Positive kernels for the spin-½ chain with Ising couplings 1/r³, a transverse field and short-range Ising bonds

Each site n ∈ ℤ has a spin Sₙ of length ½ (ħ = 1), and

H = Σₙ Σᵣ J(r) SˣₙSˣₙ₊ᵣ + Σₙ [−0.75 Sᶻₙ − 0.5 SˣₙSˣₙ₊₁],

with J(r) = 1/r³ for every r ≥ 1. Bound the ground-state energy per site, e, with no cut-off on the range.

Bounds are rounded outwards (lower ones down, upper ones up), and each term of a lower bound, such as the self-energy, is rounded down. Gaps and percentages come from the printed numbers.

For a block of ℓ adjacent spins with total spin T, let Q(ℓ) = (Tˣ)² ≥ 0. Summed over positions, it holds each pair at distance r < ℓ with weight 2(ℓ − r), and each (Sˣₙ)² with weight ℓ. Since J = 1, 1/8, 1/27, 1/64, 1/125, 1/216, … is convex, the numbers a(ℓ) = [J(ℓ − 1) − 2J(ℓ) + J(ℓ + 1)]/2 are positive: a(4) ≈ 0.00689, a(5) ≈ 0.00213, a(6) ≈ 0.000828, a(7) ≈ 0.000376, …. Per site, the sum of a(ℓ)Q(ℓ) over ℓ ≥ 4 is ½G(0) (Sˣₙ)² + Σᵣ G(r) SˣₙSˣₙ₊ᵣ, where G equals J for r ≥ 3 and continues inwards along a straight line, G(2) = 101/1728, G(1) = 23/288 and G(0) = 175/1728. G is called a positive kernel because this operator is nonnegative. Odd blocks have half-integer spin and Q ≥ 1/4, so it is even at least (1/4)[a(5) + a(7) + …] ≥ 0.0006.

Taking that operator out of H leaves J − G = 265/288 at r = 1 and 115/1728 at r = 2, the short-range terms, and the self-energy −(175/3456) (Sˣₙ)² = −175/13824. Apart from that constant, this is the sum of the translates of

K = (121/576) (Sˣ₁Sˣ₂ + Sˣ₂Sˣ₃) + (115/1728) Sˣ₁Sˣ₃ − (1/4) (Sᶻ₁ + Sᶻ₂ + Sᶻ₃),

and so at least K's lowest level per site. The sectors of K begin at −0.38554 for even parity of the number of steps down from all spins up and −0.194 for odd. So e ≥ −0.3856 − 0.0127 + 0.0006 = −0.3977.

A matrix-product state of bond dimension 16, with blocks of over 49 spins bounded piecewise by Cauchy–Schwarz, gives e ≤ −0.38489. It has ⟨Q(4)⟩ = 0.77, ⟨Q(5)⟩ = 0.95, ⟨Q(6)⟩ = 1.12, ⟨Q(7)⟩ = 1.29 and ⟨Q(12)⟩ = 2.15. Its Σ a(ℓ)[⟨Q(ℓ)⟩ − min Q(ℓ)] over 4 ≤ ℓ ≤ 49 is 0.0090, which is 70% of the gap from −0.38489 down to −0.3977.

Using only blocks with ℓ ≥ 6 gives G(0), …, G(4) ≈ 0.0249, 0.0215, 0.0181, 0.0147, 0.01137, so J − G ≈ 0.9785, 0.1069, 0.0223, 0.0043. Sharing each remaining term unevenly among its copies on five spins gives

K = 0.04 Sˣ₁Sˣ₂ + 0.19925 Sˣ₂Sˣ₃ + 0.19925 Sˣ₃Sˣ₄ + 0.04 Sˣ₄Sˣ₅ + 0.035 Sˣ₁Sˣ₃ + 0.0369 Sˣ₂Sˣ₄ + 0.035 Sˣ₃Sˣ₅ + 0.01115 Sˣ₁Sˣ₄ + 0.01115 Sˣ₂Sˣ₅ + 0.0043 Sˣ₁Sˣ₅ − 0.005 Sᶻ₁ − 0.105 Sᶻ₂ − 0.53 Sᶻ₃ − 0.105 Sᶻ₄ − 0.005 Sᶻ₅.

The sectors of K begin at −0.38424 for even parity and −0.380 for odd. So e ≥ −0.3843 − 0.0032 (self-energy) + 0.0001 (odd blocks) − 0.0001 (rounding of the couplings) = −0.3875.

Below, couplings that fit in a cluster are bounded by minimizing over density matrices with equal left and right marginals. The longer ones are each set to their least value, −0.25 J(r), or absorbed in a kernel that equals J at those distances. It is the straight line, or an optimized one that may hold any squares of weighted sums of 25 adjacent spins and reweight the odd blocks. A gap is the distance to −0.38489 as a fraction of |e| ≈ 0.38489.

spins | ΣJ beyond the cluster | bond by bond | gap | straight line | gap | optimized | gap | its time
3 | 0.077 | −0.408 | 6.0% | −0.396 | 2.9% | −0.3931 | 2.1% | 0.1 s
4 | 0.040 | −0.397 | 3.1% | −0.3890 | 1.1% | −0.3882 | 0.86% | 0.1 s
5 | 0.024 | −0.3916 | 1.7% | −0.3872 | 0.60% | −0.3866 | 0.44% | 0.1 s
6 | 0.016 | −0.3894 | 1.2% | −0.3862 | 0.34% | −0.38583 | 0.24% | 0.2 s
7 | 0.012 | −0.3881 | 0.83% | −0.38577 | 0.23% | −0.38548 | 0.15% | 1 s

Altogether −0.38548 ≤ e ≤ −0.38489. The lower bound comes from the table's optimized entry for seven spins, by a separate certificate that is not printed. On seven spins the optimized kernel leaves a gap of 0.00059, 5.4 times smaller than the 0.00321 from bounding far bonds one by one. The kernels there, and the uncertified means of SˣₙSˣₙ₊ᵣ, are:

r | J | straight-line G | optimized G | mean with the optimized G | in the trial state
0 | – | 0.0097 | 0.0057 | – | –
1 | 1.0 | 0.0087 | 0.0045 | −0.037 | −0.037
2 | 0.13 | 0.0077 | 0.0032 | −0.0003 | −0.0002
3 | 0.037 | 0.0068 | 0.0026 | −0.001 | −0.001
4 | 0.016 | 0.0058 | 0.0024 | −0.001 | −0.0003
5 | 0.0080 | 0.0048 | 0.0025 | −0.0003 | −0.0001
6 | 0.0046 | 0.0039 | 0.0031 | −0.037 | −0.0001